Boundary terms in a cluster bound for the Hubbard model on the chain at n = 2/5

Spin-½ electrons move on an infinite one-dimensional lattice. The bonds are j–(j+1). Each site has two bonds.

  H = −Σ_bonds t T_ij + Σ_sites U d_i,

with T_ij = Σ_σ (c†_iσ c_jσ + h.c.), n_i = n_i↑ + n_i↓ and d_i = n_i↑ n_i↓. Here t = 1 and U = 5. There are n = 2/5 electrons per site, and e is the ground-state energy per site.

Take 5 consecutive sites, numbered 1 to 5. Which equalities between the means of equivalent operators raise its lower bound on e most, starting from equal weights?

Bounds are rounded outwards (lower ones down, upper ones up). Gaps and percentages come from the printed numbers.

Averaging a ground state over the lattice's symmetries keeps its energy and gives equivalent terms equal means. So if a cluster operator h has the same total coefficient, for each type of term, as one cell of H − μ Σ n_i, then e − 0.4μ = ⟨h⟩, which is at least the lowest level λ of h over all sectors of particle number and Sᶻ. Each bound has its own best μ, and a cluster's means refer to a mixture of the lowest states of h with the right density. The cluster has the bonds 12 23 34 45. Equal weights give
  h = −0.25(T_12 + T_23 + T_34 + T_45) + (d_1 + d_2 + d_3 + d_4 + d_5) − μ[0.2(n_1 + n_2 + n_3 + n_4 + n_5)],
and e ≥ −0.7488 at μ ≈ −1.58. The largest sector has 100 states. Some of the means that should agree are (uncertified)
  d_1 0.001, d_2 0.012, d_3 0.022;
  T_12 0.707, T_23 0.885;
  n_1 0.257, n_2 0.502, n_3 0.481.

Upper bounds come from trial states. Uncorrelated sites, filled at random so as to minimize just the on-site terms, have energy 0. A Hartree–Fock state (local spins up to 0.20, a net spin of 0.20 per site) gives e ≤ −0.6054. Matrix-product states of bond dimension 16, 40 and 100 give e ≤ −0.6558, −0.6571 and −0.6574. A gap is the distance from a lower bound to −0.6574, relative to the energy 0.6574 gained over the uncorrelated sites.

If operators F and G are equivalent in the lattice, a multiple of F − G may be added to h, and the best one forces ⟨F⟩ = ⟨G⟩. Below, operators are averaged over the permutations generated by (1 5)(2 4). We write S_i for the spin at i, Y_ij = Σ_σ (c†_iσ c_jσ + h.c.)(n_i,−σ − n_j,−σ)², S_ij = ½ c†_i σ c_j + h.c. (σ being the Pauli matrices) and R_kij = c†_k↑ c†_k↓ (c_i↓ c_j↑ + c_j↓ c_i↑) + h.c. For the five types of operator whose means disagree most, among simple ones on up to three orbitals, imposing just the most violated relation gives
  n_2 T_34 − n_1 T_23, with mean 0.250: e ≥ −0.7167;
  n_2 − n_1, with mean 0.245: e ≥ −0.7236;
  Y_23 − Y_12, with mean 0.206: e ≥ −0.7207;
  S_1·S_23 − S_2·S_34, with mean 0.187: e ≥ −0.7167;
  T_23 − T_12, with mean 0.178: e ≥ −0.7428.
Each step below makes such trials and keeps the best, reoptimizing all coefficients.
step | F | G | ⟨F⟩, ⟨G⟩ before | both after | lower bound | its rise as a share of the starting gap
1 | n_2 T_34 | n_1 T_23 | 0.342, 0.092 | 0.198 | −0.7167 | 35%
2 | R_235 | R_124 | 0.121, 0.052 | 0.086 | −0.7097 | 7.7%
3 | T_23 | T_12 | 0.786, 0.720 | 0.748 | −0.7083 | 1.5%
4 | R_312 | R_123 | 0.076, 0.062 | 0.066 | −0.7078 | 0.5%
5 | Y_24 | Y_13 | 0.183, 0.171 | 0.174 | −0.7076 | 0.2%

Steps 1, 2, 4 and 5 bring in operators that h did not contain. Rounded to three decimals, the final certificate, at μ = −1.367, adds to h
  0.272(n_2 T_34 − n_1 T_23) + 0.107(R_235 − R_124) + 0.043(T_23 − T_12) + 0.088(R_312 − R_123) + 0.024(Y_24 − Y_13).
With 0, 1, 2, … electrons the lowest levels are about 0.00, −0.149, −0.161, −0.10, 0.20, 0.73, 1.66, 2.95, 4.35, 6.04, 7.73. The proved minimum gives e ≥ −0.1608 − 1.367 × 0.4 = −0.7076.

Optimizing the weights of H's terms imposes 5 relations and gives −0.7076. Whole families, with P_ij = c†_i↑ c†_i↓ c_j↓ c_j↑ + h.c. and X_ij = Σ_σ (c†_iσ c_jσ + h.c.) n_i,−σ, add next to nothing to that. The trials were of T_ij, n_i n_j, S_i·S_j, X_ij, Y_ij, n_k T_ij, S_k·S_ij, R_kij, P_ij, n_i d_j, d_i d_j, d_k T_ij, n_k n_i n_j, n_k S_i·S_j and d_k S_i·S_j, alone and in combination.

The gap 0.0502 of the best bound splits among the terms of H by the difference of their uncertified means:
term | coefficient per site | mean in the bound | in the best trial state | part of the gap
d_i | 5 | 0.00784 | 0.00737 | −0.002
T_ij | −1 | 0.74676 | 0.69429 | 0.052

Result: −0.7076 ≤ e ≤ −0.6574, a gap of 7.6%. The lower bound comes from step 5, as worked above. The best mean-field energy found, −0.6054, is too high by 0.0520 to 0.1022.